Lowest level of a dodecomino with repulsive walls

· · · A · ·
· B C D E ·
F G H I J K
· L · · · ·

In the union of these 12 unit squares, a particle has the energy ∫|∇ψ|² + ∮αψ², so that ∂ψ/∂n + αψ = 0 on the boundary. Here α = 2 on every wall. Bound the lowest eigenvalue λ, in the continuum. How does λ respond to a change of one wall?

Bounds are rounded outwards (lower ones down, upper ones up). Gaps come from the printed bounds.

A constant ψ gives λ ≤ (2×20)/12 = 10/3. Along a straight run of squares, the energy per unit probability is at least the lowest level of an interval with the same length and end coefficients.

direction | runs | length | α at the ends | level ≥
along x | A, L | 1 | 2, 2 | 2.960
along x | BCDE | 4 | 2, 2 | 0.399
along x | FGHIJK | 6 | 2, 2 | 0.202
along y | ADI, BGL | 3 | 2, 2 | 0.631
along y | CH, EJ | 2 | 2, 2 | 1.159
along y | F, K | 1 | 2, 2 | 2.960

No square's two runs are cheaper than G's, so slicing gives λ ≥ 0.833.

From above, try a piecewise bilinear ψ with these corner values:

 ·  ·  ·  1  1  ·  ·
 ·  2  6  8  7  2  ·
 1  5 13 16 13  5  0
 1  4  6  8  6  3  1
 ·  1  1  ·  ·  ·  ·

Summed over A to L, ∫|∇ψ|² = (256 + 382 + 376 + 322 + 384 + 76 + 282 + 376 + 376 + 328 + 84 + 106)/6 = 558 and ∫ψ² = (778 + 1708 + 4348 + 4516 + 1830 + 310 + 1896 + 4348 + 4348 + 1798 + 222 + 376)/36 = 1471/2. The integral of ψ² is 998/3 where α = 2. So λ ≤ 7340/4413 ≤ 1.664.

Hersch's method gives each shared edge its own number p, and adds p∫ψ² over that edge to the energy on one side and −p∫ψ² on the other, which changes nothing in total. Each square then separates into intervals with these Robin coefficients at their ends (α at walls), and λ is at least the lowest square's level. The table gives each interval's two coefficients and its ground state, with rounded constants and coordinates measured within the square, and adds up the exact levels, each rounded down.

square | x ends: ground state | y ends: ground state | level ≥
A | (2, 2): cos(1.72x − 0.86) | (−1.28, 2): sinh(1.23(1−y) + 0.72) | 2.960 − 1.510 = 1.450
B | (2, −0.423): sin(0.688x + 0.33) | (−0.122, 2): sin(0.989(1−y) + 0.46) | 0.473 + 0.977 = 1.450
C | (0.423, −0.078): cos(0.528x − 0.68) | (0.008, 2): sin(1.08(1−y) + 0.50) | 0.279 + 1.171 = 1.450
D | (0.078, 0.506): cos(0.720x − 0.11) | (0.039, 1.28): cos(0.965y − 0.040) | 0.518 + 0.931 = 1.449
E | (−0.506, 2): sin(0.565(1−x) + 0.28) | (−0.019, 2): sin(1.06(1−y) + 0.49) | 0.319 + 1.132 = 1.451
F | (2, −1.28): sinh(1.23x + 0.72) | (2, 2): cos(1.72y − 0.86) | −1.510 + 2.960 = 1.450
G | (1.28, −0.32): sin(0.643x + 0.47) | (1.28, 0.122): cos(1.02y − 0.90) | 0.414 + 1.036 = 1.450
H | (0.32, 0.012): cos(0.549x − 0.53) | (2, −0.008): sin(1.07y + 0.49) | 0.301 + 1.148 = 1.449
I | (−0.012, 0.412): cos(0.590x + 0.020) | (2, −0.039): sin(1.05y + 0.48) | 0.347 + 1.102 = 1.449
J | (−0.412, 1.28): sin(0.513(1−x) + 0.38) | (2, 0.019): sin(1.09y + 0.50) | 0.263 + 1.186 = 1.449
K | (−1.28, 2): sinh(1.23(1−x) + 0.72) | (2, 2): cos(1.72y − 0.86) | −1.510 + 2.960 = 1.450
L | (2, 2): cos(1.72x − 0.86) | (2, −1.28): sinh(1.23y + 0.72) | 2.960 − 1.510 = 1.450

Hence λ ≥ 1.449, set by D, H, I and J. Subdividing tightens this. Each row below uses the optimal p on its grid for the lower bound, and Rayleigh–Ritz with piecewise biquadratic functions for the upper one. Graded parts grow as 1:3:5:… from both ends.

parts per side | numbers p | functions | lower | upper | gap/upper | time
1 | 14 | 69 | 1.450 | 1.467 | 1.2% | 8 ms
2 equal | 76 | 233 | 1.4558 | 1.4640 | 0.56% | 20 ms
4 graded | 344 | 849 | 1.4609 | 1.4631 | 0.15% | 40 ms
8 graded | 1456 | 3233 | 1.46236 | 1.46293 | 0.039% | 0.1 s
16 graded | 5984 | 12609 | 1.46276 | 1.46291 | 0.010% | 0.6 s

With a single wall changed, the same two methods give these enclosures of λ, for seven of the 16 walls.

wall | α | lower | upper
top of A | 2 → 0 | 1.442 | 1.443
bottom of HIJK | 2 → 0 | 0.8115 | 0.8121
bottom of L | 2 → 0 | 1.452 | 1.453
bottom of F | 2 → 0 | 1.435 | 1.437
right of K | 2 → 0 | 1.455 | 1.457
left of B | 2 → 0 | 1.373 | 1.374
left of A | 2 → 0 | 1.390 | 1.391